LiBe⁶⁺ at a bond length of 0.5: a moment bootstrap for the energy, and which identities to add

An electron moves around two fixed nuclei on the z axis: A, of charge 4, at z = −0.25, and B, of charge 3, at z = 0.25. Its distances are a from A and b from B. E is the ground-state energy. In atomic units, without the constant Coulomb energy between A and B,
  H = −∇²/2 + V, with V = −4/a − 3/b.
A large variational calculation gives E ≈ −14.61515 (computed), and the continuum starts at 0. The task is to prove a lower bound without a basis set.

The configurations are |a − b| ≤ 0.5 ≤ a + b. Let c = (a² + b² − 0.25)/(2ab), the cosine of the angle between the directions to A and B. The lowest state is unique and has no nodes, so it is a function of a and b. With Δ = ∇²,
  |∇a|² = 1, |∇b|² = 1, ∇a·∇b = c, Δa = 2/a, Δb = 2/b.

Let ψ be the lowest state, ⟨X⟩ the mean of X with weight |ψ|², and g = ∇ ln ψ. For any function f, ⟨f(H − E)⟩ = 0, which after integrating by parts reads
  ⟨f|g|²/2 + f(V − E) − Δf/4⟩ = 0.
For any vector field Y, integrating by parts gives
  ⟨Y·g + div Y/2⟩ = 0,
where div(h∇v) = ∇h·∇v + hΔv. Here Y and ∇f must stay bounded near the charges, have no jumps, and grow at most like a power, so that no boundary term is left. The bootstrap keeps a few of these identities, forgets that they come from a wave function, and allows any probability distribution of the configuration and of g that satisfies them. The bound is the lowest energy of any allowed distribution. An identity that this distribution already satisfies can't improve it alone. One that it violates may not either, if other distributions tie with it. To prove a bound, add the identities with multipliers, so that f and Y become sums. Completing the square in g gives
  ⟨f(V − E) − Δf/4 + div Y/2 − |Y|²/(2f)⟩ ≤ 0, provided that f ≥ 0.
So if the function in these brackets is nowhere negative with E₀ in place of E, then (E − E₀)⟨f⟩ ≥ 0, and E ≥ E₀. “Proved” means that this was verified rigorously for all configurations by Bernstein subdivision. Proved bounds are rounded down, and the gaps and their percentages come from the bounds and E as printed. Limits are for ε → 0⁺, and a vanishing probability can still add to a mean that is large there. The distributions are rounded, so they meet even the kept identities only to within about 3% of their terms.

Each round scans a list of 28 simple identities for single additions, taking each f with its matching Y. It also looks for groups, by adding all the identities up to some degree and, if they gain, dropping the least useful in turn. It sets aside additions that gain too little, are numerically doubtful, or would bring more than 6 new identities or 17 in all. Of the rest it keeps the one with the largest estimate of ln(old gap/new gap)/(n + 1), even if another has a better bound. Here n is the number of identities added, and the gap is to the computed E. Any other additions shown are picked afterwards, and only if their bounds are worse and don't nearly tie. The tests on the distributions also come afterwards, and play no part in the choice.

Start with (1), (2) and (3):
  (1) f = 1: ⟨|g|²⟩/2 − 4⟨1/a⟩ − 3⟨1/b⟩ − E = 0.
  (2) Y = ∇a: ⟨∇a·g⟩ + ⟨1/a⟩ = 0.
  (3) Y = ∇b: ⟨∇b·g⟩ + ⟨1/b⟩ = 0.
With f = 1 and Y = 4∇a + 3∇b, E ≥ −24.5 is proved, which leaves a gap of 9.9 to the computed E.
The allowed distribution with the lowest energy is about this one (computed), which no wave function has:
  probability 1 at a = 0.5, b = 1 (on the axis, on the side of A), with g = −4∇a − 3∇b
  probability 6ε at a = 0.5 + ε, b = ε (at B), with g = −4∇a − 3∇b
  probability 5ε at a = ε, b = 0.5 + ε (at A), with g = −4∇a − 3∇b

Round 1. Some of the candidate identities, tested on this distribution with E = −24.5:
  (4) f = b: ⟨b|g|²⟩/2 − ⟨1/b⟩/2 − 3 − 4⟨b/a⟩ − E⟨b⟩ = 0.
    Here the left side is 24.5 − 3.5 − 3.0 − 18.0 + 24.5 ≈ 24.5.
  (5) Y = b∇a: ⟨b∇a·g⟩ + ⟨b/a⟩ + ⟨c⟩/2 = 0.
    Here the left side is −7.00 + 4.50 + 0.50 ≈ −2.00.
  (6) Y = b∇b: ⟨b∇b·g⟩ + 3/2 = 0.
    Here the left side is −7.00 + 1.50 ≈ −5.50.
  (7) Y = a∇a: ⟨a∇a·g⟩ + 3/2 = 0.
    Here the left side is −3.50 + 1.50 ≈ −2.00.
  (8) f = b²: ⟨b²|g|²⟩/2 − 3/2 − 4⟨b²/a⟩ − 3⟨b⟩ − E⟨b²⟩ = 0.
    Here the left side is 24.5 − 1.5 − 13.0 − 3.0 + 24.5 ≈ 31.5.
  (9) Y = b²∇a: ⟨b²∇a·g⟩ + ⟨b²/a⟩ + ⟨bc⟩ = 0.
    Here the left side is −7.00 + 3.25 + 1.00 ≈ −2.75.
  (10) Y = b²∇b: ⟨b²∇b·g⟩ + 2⟨b⟩ = 0.
    Here the left side is −7.00 + 2.00 ≈ −5.00.
  (11) f = a: ⟨a|g|²⟩/2 − ⟨1/a⟩/2 − 4 − 3⟨a/b⟩ − E⟨a⟩ = 0.
    Here the left side is 12.3 − 3.5 − 4.0 − 10.5 + 12.3 ≈ 6.6.
  (12) Y = a∇b: ⟨a∇b·g⟩ + ⟨a/b⟩ + ⟨c⟩/2 = 0.
    Here the left side is −3.50 + 3.50 + 0.50 ≈ 0.50.
  (13) f = a²: ⟨a²|g|²⟩/2 − 3/2 − 3⟨a²/b⟩ − 4⟨a⟩ − E⟨a²⟩ = 0.
    Here the left side is 6.13 − 1.50 − 5.25 − 2.00 + 6.13 ≈ 3.51.
  (14) Y = a²∇a: ⟨a²∇a·g⟩ + 2⟨a⟩ = 0.
    Here the left side is −1.75 + 1.00 ≈ −0.75.
  (15) Y = a²∇b: ⟨a²∇b·g⟩ + ⟨a²/b⟩ + ⟨ac⟩ = 0.
    Here the left side is −1.75 + 1.75 + 0.50 ≈ 0.50.
Adding identities to those kept so far would give (computed):
  (4), (5), (6) and (7): E ≥ −15.1
  (8), (9) and (10): E ≥ −17.4
  (7), (11) and (12): E ≥ −16.5
  (13), (14) and (15): E ≥ −16.7
Keep (4), (5), (6) and (7). Leaving one of them out would give, for example (computed):
  (4), (5) and (6) alone: E ≥ −16.4
  (4), (5) and (7) alone: E ≥ −16.4
With f = 1 + 0.82b and Y = (1.17 − 1.1a + 9b)∇a + (3.92 − 3.4b)∇b, E ≥ −15.07 is proved, which leaves a gap of 0.45.
The allowed distribution with the lowest energy is about this one (computed), which no wave function has:
  probability 0.567 at a = 0.37, b = 0.64 (on the side of A), with g = −4.28∇a − 1.1∇b
  probability 0.37 at a = 0.504, b = 0.17 (on the side of B), with g = −1.88∇a − 2.93∇b
  probability 0.063 at a = 0.04, b = 0.46 (between A and B, on the side of A), with g = −3.82∇a − 1.71∇b

Round 2. Some of the candidate identities, tested on this distribution with E = −15.07:
  (8) as above.
    Here the left side is 3.06 − 1.50 − 3.93 − 1.36 + 3.86 ≈ 0.13.
  (9) as above.
    Here the left side is −1.21 + 0.98 + 0.21 ≈ −0.02.
  (11) as above.
    Here the left side is 4.00 − 1.92 − 4.00 − 4.29 + 6.01 ≈ −0.20.
  (12) as above.
    Here the left side is −1.40 + 1.43 + 0.18 ≈ 0.21.
  (16) f = ab: ⟨ab|g|²⟩/2 − ⟨a/b⟩/2 − ⟨b/a⟩/2 − 3⟨a⟩ − 4⟨b⟩ − ⟨c⟩/2 − E⟨ab⟩ = 0.
    Here the left side is 1.93 − 0.72 − 0.92 − 1.20 − 1.82 − 0.18 + 2.52 ≈ −0.39.
  (17) Y = ab∇a: ⟨ab∇a·g⟩ + 3⟨b⟩/2 + ⟨ac⟩/2 = 0.
    Here the left side is −0.747 + 0.682 + 0.082 ≈ 0.017.
  (18) Y = ab∇b: ⟨ab∇b·g⟩ + 3⟨a⟩/2 + ⟨bc⟩/2 = 0.
    Here the left side is −0.609 + 0.598 + 0.105 ≈ 0.094.
  (10) as above.
    Here the left side is −0.885 + 0.910 ≈ 0.025.
Adding identities to those kept so far would give (computed):
  (11) and (12): E ≥ −14.98
  (12): E ≥ −14.98
  (16), (17) and (18): E ≥ −15.02
  (8), (9) and (10): E ≥ −14.92
Keep (8), (9) and (10). Leaving one of them out would give, for example (computed):
  (8) and (9) alone: E ≥ −15.05
With f = 1 − 0.29b + 0.8b² and Y = (1.086 − 0.7a + 6.7b − 0.8b²)∇a + (3.208 − 4.92b + 3.2b²)∇b, E ≥ −14.93 is proved, which leaves a gap of 0.31.
The allowed distribution with the lowest energy is about this one (computed), which no wave function has:
  probability 0.417 at a = 0.372, b = 0.603 (on the side of A), with g = −4.1∇a − 1.26∇b
  probability 0.3 at a = 0.578, b = 0.205 (on the side of B), with g = −2.07∇a − 2.4∇b
  probability 0.12 at a = 0.27, b = 0.77 (on the axis, on the side of A), with g = −4.46∇a − 1.1∇b
  probability 0.11 at a = 0.07, b = 0.43 (between A and B, on the side of A), with g = −3.68∇a − 1.65∇b
  probability 0.053 at a = 0.365, b = 0.135 (between A and B, on the side of B), with g = −1.76∇a − 2.67∇b

Round 3. Some of the candidate identities, tested on this distribution with E = −14.93:
  (15) as above.
    Here the left side is −0.611 + 0.650 + 0.185 ≈ 0.224.
  (11) as above.
    Here the left side is 3.73 − 1.90 − 4.00 − 3.92 + 5.79 ≈ −0.30.
  (12) as above.
    Here the left side is −1.34 + 1.31 + 0.18 ≈ 0.15.
Adding identities to those kept so far would give (computed):
  (15): E ≥ −14.85
  (11) and (12): E ≥ −14.78
Keep (11) and (12). Leaving one of them out would give, for example (computed):
  (11) alone: E ≥ −14.86
  (12) alone: E ≥ −14.83
With f = 1 − 0.3a − 0.44b + 0.7b² and Y = (1.947 − 2.1a + 3.3b + 0.4b²)∇a + (2.226 + 0.5a − 3.34b + 2.2b²)∇b, E ≥ −14.787 is proved, which leaves a gap of 0.17.
The allowed distribution with the lowest energy is about this one (computed), which no wave function has:
  probability 0.312 at a = 0.146, b = 0.472 (on the side of A), with g = −3.63∇a − 1.34∇b
  probability 0.28 at a = 0.496, b = 0.177 (on the side of B), with g = −1.89∇a − 2.45∇b
  probability 0.21 at a = 0.313, b = 0.596 (on the side of A), with g = −3.81∇a − 1.31∇b
  probability 0.1 at a = 1.08, b = 0.67 (on the side of B), with g = −2.98∇a − 2.18∇b
  probability 0.098 at a = 0.33, b = 0.83 (on the axis, on the side of A), with g = −4.19∇a − 1.1∇b

Round 4. Some of the candidate identities, tested on this distribution with E = −14.787:
  (16) as above.
    Here the left side is 2.03 − 0.60 − 0.91 − 1.17 − 1.88 − 0.17 + 2.73 ≈ 0.03.
  (17) as above.
    Here the left side is −0.816 + 0.705 + 0.095 ≈ −0.016.
  (13) as above.
    Here the left side is 2.31 − 1.50 − 1.87 − 1.56 + 3.30 ≈ 0.68.
  (14) as above.
    Here the left side is −0.917 + 0.781 ≈ −0.136.
  (15) as above.
    Here the left side is −0.905 + 0.625 + 0.190 ≈ −0.090.
  (18) as above.
    Here the left side is −0.729 + 0.586 + 0.107 ≈ −0.036.
Adding identities to those kept so far would give (computed):
  (13), (14) and (15): E ≥ −14.711
  (17): E ≥ −14.779
  (16), (17) and (18): E ≥ −14.700
  (18): E ≥ −14.769
Keep (16), (17) and (18). Leaving one of them out would give, for example (computed):
  (16) and (17) alone: E ≥ −14.757
With f = 1 + 0.03a − 0.213b − 0.6ab + 0.75b² and Y = (3.055 − 2.5a + 0.8b − 0.09ab + 3.1b²)∇a + (1.298 + 3a − 0.58b − 4.3ab + b²)∇b, E ≥ −14.704 is proved, which leaves a gap of 0.089.
The allowed distribution with the lowest energy is about this one (computed), which no wave function has:
  probability 0.366 at a = 0.17, b = 0.44 (on the side of A), with g = −3.53∇a − 1.41∇b
  probability 0.21 at a = 0.496, b = 0.178 (on the side of B), with g = −2.16∇a − 2.46∇b
  probability 0.15 at a = 0.65, b = 0.82 (on the side of A), with g = −4∇a − 1.1∇b
  probability 0.14 at a = 0.184, b = 0.684 (on the axis, on the side of A), with g = −4.04∇a − 1.22∇b
  probability 0.13 at a = 0.76, b = 0.46 (on the side of B), with g = −2.46∇a − 2.31∇b
  probability 0.004 at a = 0.465, b = 0.035 (between A and B, on the side of B), with g = −1.93∇a − 2.61∇b

Round 5. Some of the candidate identities, tested on this distribution with E = −14.704:
  (13) as above.
    Here the left side is 1.98 − 1.50 − 1.76 − 1.56 + 3.03 ≈ 0.19.
  (15) as above.
    Here the left side is −0.765 + 0.586 + 0.182 ≈ 0.003.
  (14) as above.
    Here the left side is −0.818 + 0.781 ≈ −0.037.
Adding identities to those kept so far would give (computed):
  (14): E ≥ −14.695
  (13) and (15): E ≥ −14.666
Keep (13) and (15). Leaving one of them out would give, for example (computed):
  (13) alone: E ≥ −14.691
  (15) alone: no gain (meaning under about 1% of what is left to gain)
With f = 1 + 0.03a + 0.0303b + 0.34a² − 0.7ab + 0.46b² and Y = (2.818 − 1.45a + 2.8b − ab + 0.6b²)∇a + (1.672 + 2.3a − 1.665b + 1.5a² − 3ab + 1.4b²)∇b, E ≥ −14.668 is proved, which leaves a gap of 0.053.

With 17 identities, the gap is 0.53% of the first one, and 0.36% of the binding energy.